Three proposed lower bounds for three attracting masses, 2, 9 and 9

In the 3D continuum (ħ = 1), three particles with masses 2, 9 and 9 have
H = p₁²/4 + p₂²/18 + p₃²/18 − 1/r₁₂ − 2/r₁₃ − 5/r₂₃.
E is the bottom of the spectrum at zero total momentum, with no exchange symmetry imposed.
Test these claims.
(a) Replace each −g/r by its tangent in r², −3g/(2d) + gr²/(2d³), with g/d³ = 9mᵢmⱼ. All six modes then have frequency √180, so E ≥ 3√180 − 1.5·(162^(1/3) + 648^(1/3) + 18225^(1/3)).
(b) E is concave in the inverse masses and couplings, so they may be replaced by their means, 13/54 and 8/3. Hall and Post's bound then gives E ≥ −(9/8)·(8/3)²/(13/54).
(c) With reduced masses 18/11, 18/11 and 9/2, no pair can lie below its own ground state, so E ≥ −9/11 − 36/11 − 225/4.

Final and intermediate bounds are rounded outwards (lower ones down, upper ones up) unless marked otherwise, with their coefficients rounded in the safe direction. The gap comes from the printed bounds.

1. A trial state. Any state's mean energy bounds E from above. Put r₁₂ = x + y, r₁₃ = x + z, r₂₃ = y + z, with volume r₁₂r₁₃r₂₃ dx dy dz. For the weight exp(−αx − βy − γz), let Π = αβγ. In units of 1/Π³, the overlap (the integral of 1) is 2(α + β + γ)(αβ + αγ + βγ) − 4Π, and the integral of 1/r₁₂ is 2α²β² + (α + β + γ)Π. By parts, ψ = e^(−F) has ⟨p²⟩ = ⟨∇²F⟩/2. Take ψ = exp(−r₁₂/2 − r₁₃/2 − 4r₂₃).
ψ² has (α, β, γ) = (2, 9, 9), Π = 162 and overlap 2·20·117 − 4·162 = 4032. 1/r₁₂ gives 2·18² + 3240 = 3888, 1/r₁₃ gives 2·18² + 3240 = 3888 and 1/r₂₃ gives 2·81² + 3240 = 16362.
Then p₁² gives (1/2)·3888 + (1/2)·3888 = 3888, p₂² gives (1/2)·3888 + 4·16362 = 67392 and p₃² gives (1/2)·3888 + 4·16362 = 67392. The kinetic energy is (1/4)·3888 + (1/18)·67392 + (1/18)·67392 = 8460 and the net attraction is 3888 + 2·3888 + 5·16362 = 93474.
Multiplying the exponents by λ gives ⟨H⟩ ≤ 2.0983λ² − 23.183λ. At λ ≈ 5.524, E ≤ −23.183²/(4·2.0983) ≤ −64.03.

2. A bound that holds. Each of these momenta is conjugate to its pair's separation, and is squared using p₁ + p₂ + p₃ = 0:
k₁₂ = p₁, k₁₂² = p₁²
k₁₃ = 0.97p₁ − 0.03p₃, k₁₃² = 0.97p₁² − 0.0291p₂² + 0.03p₃²
k₂₃ = 0.55p₂ − 0.45p₃, k₂₃² = −0.2475p₁² + 0.55p₂² + 0.45p₃²
The kinetic energy is at least 0.0955k₁₂² + 0.187k₁₃² + 0.11k₂₃², term by term:
p₁²: 0.0955 + 0.97·0.187 − 0.2475·0.11 ≤ 1/4
p₂²: −0.0291·0.187 + 0.55·0.11 ≤ 1/18
p₃²: 0.03·0.187 + 0.45·0.11 ≤ 1/18
As ak² − g/r ≥ −g²/(4a), E ≥ −(1/0.0955 + 4/0.187 + 25/0.11)/4 ≥ −64.79.

3. The claims.
(a) comes to −20.39 (rounded down), and is false: the trial state lies at least 43.64 below it. −1/r is concave in r², so its tangents lie above it, and the number is an upper bound.
(b) comes to −33.24 (rounded down), and is false: the trial state lies at least 30.79 below it. Concavity runs the other way: the symmetric system is the mean of the six relabellings of this one, so its energy is at least E.
(c) comes to −60.35 (rounded down), and is false: the trial state lies at least 3.68 below it. At zero total momentum the pairs' kinetic energies add up to the total only with the weights (mᵢ + mⱼ)/20, which are 11/20, 11/20 and 9/10.

Result: −64.79 ≤ E ≤ −64.03. The gap is 1.2% of the trial state's total binding, 64.03.